Counting the vibrational levels of ¹¹⁵In⁺–¹²⁹Xe

Let ρ = r/(3.5 Å) > 0 be the scaled separation in ¹¹⁵In⁺–¹²⁹Xe, and u = 1/ρ. Without rotation, in cm⁻¹,

H = −B d²/dρ² + V, B = 0.02265, V = −2220u⁴ + 6410u⁶ − 27690u⁸ + 37450u¹⁰ − 19680u¹² + 3740u¹⁴.

B belongs to the reduced mass 60.75 daltons. V was fitted to counterpoise-corrected CCSD(T) energies in a diffuse triple-zeta basis from 2.8 to 7.8 Å (rms error 0.3% of the depth), so its coefficients are not the true long-range constants. The rounded numbers define H, whose continuum starts at 0.

Bound the number N of negative eigenvalues, and the scattering length of this model. All claims are about this model, not about experiment.

Bounds on the scattering length, and figures marked "at least" or "at most", are rounded outwards (lower ones down, upper ones up).

The substitution ψ(ρ) = ρφ(u) turns ⟨H⟩/B into ∫(φ′² + qφ²)du, where bound states have φ(0) = 0, and

q = V/(Bu⁴) ≈ −98010 + 283000u² − 1223000u⁴ + 1653000u⁶ − 868900u⁸ + 165100u¹⁰.

The long tail is now a finite well, since q ≥ 0 beyond u ≈ 1.20382. Bargmann's bound is the integral of u|q| over that well, about 71019.18 − 148583.86 + 620106.4 − 911543.18 + 555343.13 − 127452.27 = 58889.4, so N ≤ 58889.

The curve Au⁶ − Cu⁴ is solvable at zero energy, by u·exp(−√(A/B)u²/2) times Laguerre polynomials, and gains a level each time C/√(AB) passes 3, 7, 11, …. It lies under V for A = 2500 and C = 4533, as 2313 + 3910u² − 27690u⁴ + 37450u⁶ − 19680u⁸ + 3740u¹⁰ ≥ 0. Then C/√(AB) = 602.40, so N ≤ 150.

By Sturm's oscillation theorem, N is the number of nodes of the solution of φ″ = qφ that decays into the repulsive wall; it need not vanish at u = 0. Enclose q between staircases and integrate from a point beyond which q ≥ 0. The higher staircase, started with φ = 0, raises H and can only lose nodes. The lower one, started with φ′ = 0, can only gain them. On 5 steps of 0.25, with the phase 0.25√(−q) of each step in units of π:

u | q at most | phase | nodes so far | q at least | phase | nodes so far
1.25 to 1 | 26000 | – | 0 | −88000 | 23.61 | 24
1 to 0.75 | −87000 | 23.47 | 23 | −113000 | 26.75 | 50
0.75 to 0.5 | −81000 | 22.65 | 46 | −110000 | 26.39 | 77
0.5 to 0.25 | −77000 | 22.08 | 68 | −85000 | 23.20 | 100
0.25 to 0 | −84000 | 23.06 | 91 | −99000 | 25.04 | 125

These staircases give 91 ≤ N ≤ 125. Once the two counts agree, no level crosses zero between the staircases, and the scattering length −3.5φ′(0)/φ(0) Å lies between theirs. Starting from u = 1.3:

steps | N | scattering length (Å) | time
16 | 105 to 116 | no bound | 70 ms
64 | 109 to 112 | no bound | 300 ms
256 | 110 to 111 | no bound | 30 ms
1024 | 110 | [−13259, −1287] | 100 ms
4096 | 110 | [−3267, −2188] | 400 ms
16384 | 110 | [−2769, −2514] | 1.6 s
65536 | 110 | [−2669, −2605] | 6.2 s

So ¹¹⁵In⁺–¹²⁹Xe has exactly 110 vibrational levels in this model. Bargmann's integral is 535 times that, and the solvable curve has 40 too many. The semiclassical count, the integer part of ∫√(−q)du/π + 1/4 = 110.875, is right. Gribakin and Flambaum's estimate of the length is −1095.75 tan 110.3746568π = −2637.3 Å, which is not excluded. Some other isotopes, with 65536 steps:

pair | B | semiclassical | N | scattering length (Å)
¹¹³In⁺–¹²⁹Xe | 0.02286 | 110.37 | 110 | [485, 497]
¹¹³In⁺–¹³¹Xe | 0.0227 | 110.75 | 110 | [−1123, −1103]
¹¹⁵In⁺–¹³¹Xe | 0.02249 | 111.27 | 111 | [976, 994]
¹¹⁵In⁺–¹³²Xe | 0.02241 | 111.47 | 111 | [115.4, 125.0]

Gaps and ratios use the printed bounds unless stated. Intermediate decimals and uncertified values are each rounded from full precision.